Four strictly correlated electrons in a row of three model atoms

On a continuous line, the density ρ is a sum of normalized peaks, with weights 1.9 for exp(−3|x|), 1.1 for exp(−3|x − 5|) and 1 for exp(−3|x − 8|). Pairs at distance d repel with w = 1/(d + 1). V is the least mean repulsion of any plan, a joint distribution of the four positions with density ρ.

Bounds on the repulsion are rounded outwards (lower ones down, upper ones up), but the terms of a sum to the nearest. Gaps come from the printed numbers.

Let N(x) be the mean number to the left of x. For falling, convex w, Seidl's plan is optimal (Colombo, De Pascale and Di Marino): draw t uniformly from (0, 1), and put the electrons where N(x) = t, t + 1, t + 2 and t + 3. It keeps the count in every interval as steady as whole numbers allow. Here the electrons' territories meet at x = 0.02, 4.43 and 6.52.

To bound its energy, cut t into K equal slices. Since w is convex, a pair's mean repulsion in a slice is at least w at its mean distance (Jensen), and at most the chord of w there, drawn across all distances that the positions' ranges allow (w at the least, if they are unbounded). For K = 5, with the chords from unrounded positions:
t | ranges of the positions | mean positions | repulsion ≥ | ≤
0 to 0.2 | −∞ to −0.52, 0.02 to 0.10, 4.43 to 4.80, 6.52 to 7.69 | −0.85, 0.06, 4.65, 7.38 | 0.5236 + 0.1538 + 0.1083 + 0.1789 + 0.1202 + 0.2681 ≥ 1.352 | 1.524
0.2 to 0.4 | −0.52 to −0.29, 0.10 to 0.21, 4.80 to 4.97, 7.69 to 7.93 | −0.391, 0.155, 4.890, 7.823 | 0.6468 + 0.1592 + 0.1085 + 0.1744 + 0.1154 + 0.2543 ≥ 1.458 | 1.468
0.4 to 0.6 | −0.29 to −0.15, 0.21 to 0.38, 4.97 to 5.11, 7.93 to 8.07 | −0.216, 0.292, 5.034, 8.000 | 0.6631 + 0.1600 + 0.1085 + 0.1742 + 0.1148 + 0.2521 ≥ 1.472 | 1.481
0.6 to 0.8 | −0.15 to −0.06, 0.38 to 0.75, 5.11 to 5.34, 8.07 to 8.31 | −0.103, 0.534, 5.208, 8.177 | 0.61087 + 0.15845 + 0.10776 + 0.17624 + 0.11570 + 0.25195 ≥ 1.420 | 1.435
0.8 to 1 | −0.06 to 0.02, 0.75 to 4.43, 5.34 to 6.52, 8.31 to ∞ | −0.02, 2.59, 5.65, 8.64 | 0.2770 + 0.1499 + 0.1035 + 0.2463 + 0.1418 + 0.2506 ≥ 1.169 | 1.560

Averaging over the slices, with the last upper bound standing for V in gap/V:
K | V ≥ | V ≤ | gap/V | time
1 | 1.31 | 3.07 | 126% | 0.01 s
2 | 1.33 | 1.78 | 32% | 0.02 s
5 | 1.3742 | 1.4936 | 8.5% | 0.04 s
20 | 1.3957 | 1.4090 | 0.95% | 0.1 s
100 | 1.39675 | 1.39814 | 0.099% | 0.5 s
500 | 1.396887 | 1.397053 | 0.012% | 3 s

The dual certificate is the Kantorovich potential u, whose slope at x is the leftward force from the other electrons when one is at x. With u(−∞) = 0, uncertified and from unrounded positions:
x | ρ | N(x) | the others | u′ | u
−1 | 0.14 | 0.047 | 0.0, 4.6, 7.2 | 0.28 | 0.77
0 | 2.8 | 0.950 | 4.2, 5.8, 8.8 | 0.07 | 1.15
1 | 0.14 | 1.853 | 0.0, 5.4, 8.4 | −0.19 | 0.85
2 | 0.0073 | 1.898 | 0.0, 5.6, 8.5 | −0.04 | 0.74
3 | 0.0044 | 1.901 | 0.0, 5.6, 8.5 | 0.04 | 0.74
4 | 0.082 | 1.927 | 0.0, 5.7, 8.6 | 0.13 | 0.82
5 | 1.7 | 2.450 | −0.2, 0.2, 8.0 | 0.01 | 0.89
6 | 0.086 | 2.974 | 0.0, 4.3, 9.0 | −0.10 | 0.85
7 | 0.079 | 3.024 | −1.2, 0.0, 4.5 | −0.11 | 0.75
8 | 1.5 | 3.500 | −0.2, 0.3, 5.0 | −0.09 | 0.66
9 | 0.075 | 3.975 | 0.0, 4.3, 6.0 | −0.10 | 0.56

Moving the peaks, with their shapes fixed (K = 200):
centres | V ≥ | V ≤
0, 2.5, 4 | 1.97519 | 1.97581
0, 3.75, 6 | 1.61089 | 1.61143
0, 7.5, 12 | 1.15699 | 1.15764
0, 10, 16 | 1.02585 | 1.02659